Ground-state bootstrap of a Kerr oscillator with three-photon driving

A bosonic mode a has, with no cut-off on the number of quanta,
  H = a†²a² − 2a†a − 0.5(a†³ + a³).
Bound its lowest eigenvalue E₀ on both sides.

Bounds, including derived ones, are rounded outwards (lower ones down, upper ones up). Widths, growth factors and percentages come from the printed numbers, and keep two significant digits.

H conserves a†a modulo 3. Means are taken in a ground state, averaged over all phase rotations that fix H and complex conjugation, so they are real. The equation of motion is
  [a, H] = 2a†a² − 1.5a†² − 2a
For y(m, n) = ⟨a†ᵐaⁿ⟩, stationarity is the recursion
  2(m − n) y(m + 1, n + 1) + 1.5n y(m + 2, n − 1) − 1.5m y(m − 1, n + 2) + (m − n)(m + n − 3) y(m, n) + 1.5n(n − 1) y(m + 1, n − 2) − 1.5m(m − 1) y(m − 2, n + 1) + 0.5n(n − 2)(n − 1) y(m, n − 3) − 0.5m(m − 2)(m − 1) y(m − 3, n) = 0
Some of its first cases, as ⟨[O, H]⟩ = 0, are
  O = a³: 6⟨a†a⁴⟩ − 4.5⟨a†²a²⟩ − 9⟨a†a⟩ − 3 = 0
  O = a†a⁴: 6⟨a†²a⁵⟩ + 1.5⟨a⁶⟩ − 6⟨a†³a³⟩ + 6⟨a†a⁴⟩ − 18⟨a†²a²⟩ − 12⟨a†a⟩ = 0
No operator lowers the ground energy, so ⟨O†[H, O]⟩ ≥ 0:
  O = a: −2⟨a†²a²⟩ + 1.5⟨a³⟩ + 2⟨a†a⟩ ≥ 0
  O = a†: 2⟨a†²a²⟩ − 1.5⟨a³⟩ + 2⟨a†a⟩ − 2 ≥ 0
  O = a†a: 4.5⟨a³⟩ ≥ 0
  O = a²: −4⟨a†³a³⟩ + 3⟨a†a⁴⟩ + 2⟨a†²a²⟩ + 3⟨a³⟩ ≥ 0
  O = a†²: 4⟨a†³a³⟩ − 3⟨a†a⁴⟩ + 22⟨a†²a²⟩ − 9⟨a³⟩ + 16⟨a†a⟩ − 4 ≥ 0

For a short certificate, H equals −5.1 + Σ v†Gv, where the positive pivots of G's Gaussian elimination show that it is a sum of squares:
  v = (a†a, 1), G = [0.56, −1.57; −1.57, 4.52], pivots ≈ 0.56, 0.12
    v†Gv = 0.56a†²a² − 2.58a†a + 4.52
  v = (a², a†), G = [0.44, −0.5; −0.5, 0.58], pivots ≈ 0.44, 0.012
    v†Gv = 0.44a†²a² − 0.5(a†³ + a³) + 0.58a†a + 0.58
So E₀ ≥ −5.1. With squares only, the optimum has ⟨(a†a − 2)(a†a − 3)⟩ = −0.17, which no whole number of quanta allows. Imposing (a†a − 1)(a†a − 2) ≥ 0, (a†a − 2)(a†a − 3) ≥ 0 and (a†a − 3)(a†a − 4) ≥ 0, chosen near the mean number of quanta that diagonalization gives, closes 2.4% of its distance from the best upper bound found below.

By themselves, squares O†O with O above degree 2 add nothing, since their leading terms can't cancel. They count in the rows that impose both ⟨O†O⟩ ≥ 0 and ⟨O†[H, O]⟩ ≥ 0, which do not use the products. The table has the least and greatest ⟨H⟩ that the constraints allow, for all O up to a degree, from exactly checked semidefinite duals. The width between them is relative to 0.499, the best upper bound's gain over the best coherent state, whose energy is about −2.833.

constraints | free moments | lower | upper | width | seconds
squares only | 3 | −4.937 | none | — | 0.01
squares and such products | 3 | −4.899 | none | — | 0.02
both, degree 2 | 4 | −4.937 | −0.836 | 8.2 | 0.03
both, degree 3 | 6 | −3.735 | −1.459 | 4.6 | 0.04
both, degree 4 | 8 | −3.33292 | −2.803 | 1.1 | 0.05
both, degree 5 | 9 | −3.3322884 | −3.33140 | 0.0018 | 0.09
both, degree 6 | 11 | −3.332286642 | −3.3322829 | 7.5×10⁻⁶ | 0.2
both, degree 7 | 13 | −3.332286642 | −3.332286641 | 2.0×10⁻⁹ | 0.2

A trial state with 70 oscillator states gives E₀ ≤ −3.332286641. With constraints left out at degree 5, each bound's distance from the opposite end of the best interval, [−3.332286642, −3.332286641], grows by the factor in brackets:

restriction | lower | upper
O above degree 2 only annihilates | −4.235 (×5.1×10⁵) | −1.857 (×1700)
O above degree 2 has at most one creation operator | −3.3362 (×2200) | −2.864 (×530)
⟨O†[H, O]⟩ ≥ 0 only to degree 4, stationarity kept | −3.3322895 (×1.6) | −3.253 (×89)
⟨O†O⟩ only to degree 4 | −3.33243 (×82) | −3.152 (×200)

With ⟨H⟩ at most the trial state's energy, the constraints bound other means, beside uncertified values.

mean of | certified at degree 5 | an optimum with squares only
a†a | [2.34958, 2.34961] | 2.78
a†²a² | [4.20426, 4.20430] | 4.96

The best coherent state, rounded to a = 1.4, gives E₀ ≤ −2.822. On the Fock states |2⟩, |5⟩, |8⟩, |11⟩,
  H = [−2, −√15, 0, 0; −√15, 10, −2√21, 0; 0, −2√21, 40, −1.5√110; 0, 0, −1.5√110, 88],
and the vector (1, 0.34, 0.08, 0.01) gives E₀ ≤ −3.3299. The ratio ⟨a†²a²⟩/⟨a†a⟩² is in [0.7615, 0.7616], so the number distribution is narrower than Poisson's.